The transverse-field Ising model on a 14-site fragment of the simple cubic lattice, at Γ = 0.5

With Pauli matrices on 14 sites, H = C − Γ Σ Xᵢ and C = Σ J ZᵢZⱼ over 23 bonds:
J = −1 on 1–2, 1–3, 1–7, 2–4, 2–8, 3–4, 3–9, 4–10, 5–6, 5–7, 5–11, 6–8, 6–12, 7–8, 7–9, 7–13, 8–10, 8–14, 9–10, 11–12, 11–13, 12–14, 13–14
Bound the lowest energy E₀.

Bounds are rounded outwards (lower ones down, upper ones up), and the values g(b) are rounded down before they are summed. Errors come from the printed bounds.

C is least, −23, in 2 configurations, such as all up. So −23 − 14×0.5 = −30 ≤ E₀ ≤ −23. Give each site half of its bonds' energy, of size at most ½Σ|J|. Xᵢ anticommutes with that, so E₀ ≥ −12×√(0.5² + 1.5²) − 2×√(0.5² + 2.5²) ≥ −24.073.

No off-diagonal element is positive, so E₀ ≥ min Hψ/ψ over configurations, for any ψ > 0 (Barta). Take ψ = r^(C/2) with r = 0.58. If flipping site i raises C by 2bᵢ, then Hψ/ψ = Σ g(bᵢ) with g(b) = −b/2 − 0.5×0.58ᵇ, which is at least −2.533 at b = 5, −1.598 at 3, −0.79 at 1, −0.363 at −1, −1.063 at −3, −5.118 at −5. The worst configuration at 8 of the 20 values of C:
C | configurations | down spins of the worst | Hψ/ψ
−23 | 2 | {} | 2g(5) + 12g(3) ≥ −24.242
−17 | 24 | {3} | 2g(5) + 8g(3) + 3g(1) + g(−3) ≥ −21.283
−15 | 40 | {3,4} | 2g(5) + 6g(3) + 4g(1) + 2g(−1) ≥ −18.54
−13 | 64 | {7} | 9g(3) + 4g(1) + g(−5) ≥ −22.66
−7 | 884 | {3,7} | 7g(3) + 3g(1) + 2g(−1) + g(−3) + g(−5) ≥ −20.463
1 | 2736 | {3,4,7,11} | 3g(3) + 3g(1) + 6g(−1) + g(−3) + g(−5) ≥ −15.523
7 | 884 | {1,3,5,8,9,11,13} | 4g(1) + 8g(−1) + 2g(−5) ≥ −16.3
23 | 2 | {1,4,5,8,9,12,13} | 12g(−3) + 2g(−5) ≥ −22.992
The other 12 values of C give at least −21.427, so Barta's bound is E₀ ≥ −24.242.

The eigenvector certifies −23.55123 ≤ E₀ ≤ −23.55122. It has mean X ≈ 0.16, and weight ≈ 0.91 on the 2 minima of C. Optimized Barta and Rayleigh bounds, with sizes counted after symmetry, and errors from that upper end relative to the 0.55122 that it gains below −23:
  log ψ ∝ C (1 parameter): −24.210 (120%) and −23.412 (25%)
  a weight per bond (5 parameters): −24.042 (89%) and −23.446 (19%)
  + ZᵢZⱼ at distance 2 (10 parameters): −23.586 (6.3%) and −23.528 (4.2%)
  + all ZᵢZⱼ (17 parameters): −23.569 (3.2%) and −23.5435 (1.4%)
  + any function of each bᵢ (22 parameters, 0.2 s): −23.5536 (0.43%) and −23.5501 (0.20%)
Minimizing ⟨H⟩ subject only to ⟨O†O⟩ ≥ 0 needs no enumeration. It gives −23.628 (14%; 54 moments) with O spanned by 1 and single Paulis, −23.628 (14%; 110 moments) with bond ZZ too and −23.55195 (0.13%; 668 moments, 0.7 s) with all bond strings.

The two simple lower bounds at other fields, each retuned:
Γ | anticommutation ≥ | r | Barta ≥ | E₀ ≤
0.25 | −23.28 | 0.482 | −23.35 | −23.13
1 | −27.02 | 0.687 | −27.20 | −25.21
3 | −48.06 | 0.8537 | −48.12 | −44.18
10 | −141.96 | 0.9515 | −141.98 | −140.58